Relaxation rate of a facilitated spin chain with additive rates

In equilibrium the sites of an infinite chain independently hold 0 or 1, with probabilities 1/3 and 2/3. Site i is redrawn at a rate equal to the number of the sets {i − 2}, {i + 2} and {i − 1, i + 1} that hold only 1's. Bound the generator's gap Δ.

All bounds are rounded outwards (lower ones down, upper ones up). The percentage width comes from the printed bounds, as does the percentage after “at least”, which is rounded down.

Minus the generator is H = Σhᵢ, where hᵢ = g(1 − average over site i), and the rate g depends on the context, which is written with a dot for that site. A site with 11 on its right is always mobile, so that string can spread to free any site, and only constants are invariant.

On 2 free sites (in parentheses) between fixed ones, the slowest blocks of H are
00(00,01)01 (and 3 more with this spectrum): [[2,−2], [−1,1]]/3, eigenvalues 0, 1
00(00,01,10,11)10 (and 1 more with this spectrum): [[2,0,−2,0], [0,2,0,−2], [−1,0,3,−2], [0,−1,−1,2]]/3, characteristic polynomial x(x − 1)(3x² − 6x + 2), eigenvalues 0, (3 − √3)/3, 1, (3 + √3)/3
00(00,01,10,11)11 (and 1 more with this spectrum): [[4,−2,−2,0], [−1,3,0,−2], [−1,0,5,−4], [0,−1,−2,3]]/3, characteristic polynomial x(x − 1)(3x² − 12x + 11), eigenvalues 0, 1, (6 − √3)/3, (6 + √3)/3
01(00,01,10,11)01 (and 1 more with this spectrum): [[4,−4,0,0], [−2,4,0,−2], [0,0,4,−4], [0,−1,−2,3]]/3, characteristic polynomial x(x − 2)(3x² − 9x + 4), eigenvalues 0, (9 − √33)/6, 2, (9 + √33)/6
01(00,01,10,11)10: [[4,−2,−2,0], [−1,5,0,−4], [−1,0,5,−4], [0,−2,−2,4]]/3, eigenvalues 0, 4/3, 5/3, 3
10(00,01,10,11)01: [[4,−2,−2,0], [−1,3,0,−2], [−1,0,3,−2], [0,−1,−1,2]]/3, eigenvalues 0, 1 (×2), 2

On 3 free sites, the slowest blocks of H are
00(000,001,010,011,100,101,110,111)01 (and 1 more with this spectrum): [[2,−2,0,0,0,0,0,0], [−1,3,0,0,0,−2,0,0], [0,0,2,−2,0,0,0,0], [0,0,−1,3,0,0,0,−2], [0,0,0,0,4,−4,0,0], [0,−1,0,0,−2,5,0,−2], [0,0,0,0,0,0,4,−4], [0,0,0,−1,0,−1,−2,4]]/3, characteristic polynomial x(3x − 2)(3x − 4)²(3x² − 8x + 3)(3x² − 9x + 2), eigenvalues 0, (9 − √57)/6, (4 − √7)/3, 2/3, 4/3 (×2), …
00(000,001,010,011,100,101,110,111)10 (and 1 more with this spectrum): [[2,0,−2,0,0,0,0,0], [0,4,0,−2,0,−2,0,0], [−1,0,3,−2,0,0,0,0], [0,−1,−1,4,0,0,0,−2], [0,0,0,0,4,−2,−2,0], [0,−1,0,0,−1,6,0,−4], [0,0,0,0,−1,0,5,−4], [0,0,0,−1,0,−2,−2,5]]/3, eigenvalues 0, 0.292, 0.846, 1.25, 1.39, …
00(001,011,100,101,110,111)00: [[2,0,0,−2,0,0], [0,2,0,0,0,−2], [0,0,2,−2,0,0], [−1,0,−1,4,0,−2], [0,0,0,0,2,−2], [0,−1,0,−1,−1,3]]/3, eigenvalues 0, 1/3, 2/3 (×2), 4/3, 2

Upper bounds. A test function Σₓe^(ikx)uₓ gives Δ ≤ f/S, its Dirichlet form over its variance, per site. Below, [w] is 1 where the string w occurs and 0 elsewhere. For u = [000000] at k = 0, f sums probability × rate × |change|² over one direction of each move that contributes: 00000(1→0)01 4/6561 × 1/3 × 4; 00000(1→0)11 8/6561 × 1/3 × 1; 10000(1→0)01 8/6561 × 1/3 × 1; 10(1→0)00000 4/6561 × 1/3 × 4; 10(1→0)00001 8/6561 × 1/3 × 1; 11(1→0)00000 8/6561 × 1/3 × 1. S is the Fourier sum of the covariances at all distances, and both come from unrounded values. The best few distinct bounds from each length of string, with k the best multiple of π/2 or π/3 for each u:
u | mean | covariance at distance 0, 1, … | k | S | f | Δ ≤
[0] | 1/3 | 2/9 | 0 | 2/9 | 32/81 | 16/9
[00] | 1/9 | 8/81, 2/81 | 0 | 4/27 | 64/243 | 16/9
[01] | 2/9 | 14/81, −4/81 | π | 22/81 | 128/243 | 64/33
[000] | 1/27 | 26/729, 8/729, 2/729 | 0 | 46/729 | 64/729 | 32/23
[010] | 2/27 | 50/729, −4/729, 8/729 | π | 74/729 | 136/729 | 68/37
[0000] | 1/81 | 80/6561, 26/6561, 8/6561, 2/6561 | 0 | 152/6561 | 64/2187 | 24/19
[00000] | 1/243 | 242/59049, 80/59049, 26/59049, 8/59049, … | 0 | 158/19683 | 64/6561 | 96/79
[000000] | 1/729 | 0.00137, 0.000455, 80/531441, 26/531441, … | 0 | 1444/531441 | 64/19683 | 432/361
Optimizing u on 2, 3, 7, 9 sites (2, 4, 64, 256 parameters, 0.6 s) gives Δ ≤ 1.58, 1.06, 0.785, 0.745 at k = 0.

Lower bounds. Let εₘ be the least nonzero level of m consecutive terms with the worst fixed boundary. Terms more than 2 apart commute, so their products are ≥ 0, and ‖h‖ ≤ 3. Squaring the block and adding its translates, as Knabe did, then gives Δ ≥ (mεₘ − 2² × 3)/(m − 2), which no length below makes positive. More flexibly, a semidefinite program makes Σᵢⱼhᵢhⱼ/(m − |i − j|) − γΣhᵢ/m + Y⊗1 − 1⊗Y ≥ 0 on the block, where Y acts on the excited states of m − 1 terms, within each class of strings that they connect. Over all translates Y cancels and only distant products are missing, so H² ≥ γH and Δ ≥ γ.
m | largest matrix | εₘ ≥ | that boundary | unknowns in Y | γ | seconds
3 | 8 | 0.2416 | 00…01 | 82 | fails (≈ −0.18) | 0.05
4 | 16 | 0.1895 | 00…01 | 435 | 0.232 | 0.2
5 | 32 | 0.2232 | 00…00 | 1905 | 0.302 | 3
6 | 64 | 0.2521 | 00…01 | 7905 | 0.317 | 76
7 | 128 | 0.2648 | 00…01 | – | not run | 0.1
8 | 256 | 0.2613 | 00…01 | – | not run | 0.4

What mattered at m = 5. Each version of that inequality is limited by a worst block state (uncertified), whose products at distance 0, 1, … add up to about the best γ, in units of its energy. With Y = 0 it has 22, 2, 52, 2, 22% of its energy on successive terms (averaged over degenerate states), whereas Y forces equal shares.
version | % of its energy in the leading contexts | products by distance | γ
Y = 0 | 00·01: 41, 10·00: 41, 01·10: 4, 00·11: 4, the rest: 10 | 1.052, −0.129, −1.090, 0.063, 0.020 | none
no products beyond distance 2 | 00·01: 32, 10·00: 32, 01·10: 27, 00·11: 2, the rest: 7 | 1.0419, −0.4080, −0.5796 | 0.0542
full | 00·01: 34, 10·00: 34, 00·11: 8, 11·00: 8, the rest: 16 | 1.077, −0.071, −0.832, 0.104, 0.024 | 0.302

So 0.317 ≤ Δ ≤ 0.745, a width of 57% of the upper bound. The level ε₈ ≤ 0.2614, with 11, 6, 25, 8, 8, 25, 6, 11% of its energy on successive terms (averaged over its degenerate states), lies at least 17% below Δ: the ends put it inside the bulk gap.